Random springs in a harmonic triangular lattice: the zero-point energy

Atoms of mass 1 on the infinite triangular lattice have one displacement x each. A site has 6 neighbours. A bond costs ½K(x_i − x_j)², with K = 1. Independently, with probability 1/2, each bond has its stiffness multiplied by 1/9.
Bound the quantum ground-state energy per atom, e, with ħ = 1.

Bounds and ranges, including those in percent, are rounded outwards (lower ends down, upper ends up). Gaps and other percentages come from the printed bounds.

Let ξ = 1 or 1/9 be the factor on a bond's stiffness, so that ξ_k = ⟨ξᵏ⟩ = 5/9, 41/81, 365/729, 3281/6561, 29525/59049. With D the force-constant matrix in mass-weighted coordinates, e = ½ tr √D per atom. This is 1.18522 to 1.18525 if every ξ = 1, and 0.39507 to 0.39509 if every ξ = 1/9. It is jointly concave in the ξ's and, as a trace norm, jointly convex in their square roots. By Jensen's inequality, the uniform crystal with ξ = 5/9 gives e ≤ 0.8835, and that with ξ = 4/9 = ⟨√ξ⟩² gives e ≥ 0.7901. The latter is also the energy of two pure domains, up to rounding.

At most μ₀ = 1 mode per atom can have ω > 0. The moments μ_k = tr Dᵏ per atom are sums over closed walks on the springs. Staying on one has the weight K(1/m_i + 1/m_j), and stepping to another at the same atom ±K/m. Using one bond j times brings a factor ξ_j:
μ₁ = 6ξ₁ = 10/3
μ₂ = 12ξ₂ + 30ξ₁² = 46/3
μ₃ = 24ξ₃ + 180ξ₁ξ₂ + 108ξ₁³ = 19720/243
μ₄ = 48ξ₄ + 480ξ₁ξ₃ + 270ξ₂² + 1404ξ₁²ξ₂ + 192ξ₁⁴ = 1015486/2187
μ₅ = 96ξ₅ + 1200ξ₁ξ₄ + 1500ξ₂ξ₃ + 4860ξ₁²ξ₃ + 5400ξ₁ξ₂² + 6240ξ₁³ξ₂ − 540ξ₁⁵ ≈ 2794.203

Now 2e sums ω over the modes, and μ_k sums ω²ᵏ. By Hölder's inequality, e ≤ ½√(μ₀μ₁) ≤ 0.9129 and e ≥ ½√(μ₁³/μ₂) ≥ 0.7770. Polynomials that are nonnegative for ω ≥ 0 and have no odd power beyond ω, summed over the modes, do better:
(ω − 1.5)²(ω − 2.5)²(ω² + 8ω + 19.75) = ω⁶ − 20.75ω⁴ + 238.1875ω² − 480ω + 277.734375 ≥ 0, so 960e ≤ 277.734375μ₀ + 238.1875μ₁ − 20.75μ₂ + μ₃, or e ≤ 0.8695.
ω(ω − 1.5)²(ω − 2.5)²(316ω³ + 2528ω² + 7201ω + 7680) = 316ω⁸ − 5597ω⁶ + 36387.25ω⁴ − 129135.9375ω² + 108000ω ≥ 0, so 216000e ≥ 129135.9375μ₁ − 36387.25μ₂ + 5597μ₃ − 316μ₄, or e ≥ 0.8333.

Such polynomials with n double roots need the moments up to μ_2n, and the best roots are Gauss nodes. The moments are exact, from an expansion in the fluctuations of ξ with the listed number of terms.
n | μ_2n/μ_(2n−1) | terms | e ≥ | e ≤ | gap/upper bound | seconds from n − 1 to n
2 | 5.72 | 208 | 0.8339 | 0.8670 | 3.8% | 0.003
3 | 6.24 | 2244 | 0.8478 | 0.8607 | 1.5% | 0.01
4 | 6.55 | 22551 | 0.8526 | 0.8589 | 0.73% | 0.08
5 | 6.77 | 220089 | 0.8546 | 0.8582 | 0.42% | 1
6 | 6.93 | 2104750 | 0.85567 | 0.85782 | 0.25% | 19
In all, 0.85567 ≤ e ≤ 0.85782.

The random mixture lies 8.2% to 8.6% above two pure domains. At other probabilities, with n = 5:
probability | μ₁ | μ₂ | e ≥ | e ≤ | excess over domains
0.1 | 82/15 | 4822/135 | 1.12529 | 1.12728 | 1.7% to 2.0%
0.25 | 14/3 | 734/27 | 1.03145 | 1.03383 | 4.4% to 4.7%
0.75 | 2 | 58/9 | 0.6436 | 0.6487 | 8.6% to 9.5%
0.9 | 1.2 | 38/15 | 0.4974 | 0.5025 | 4.9% to 6.0%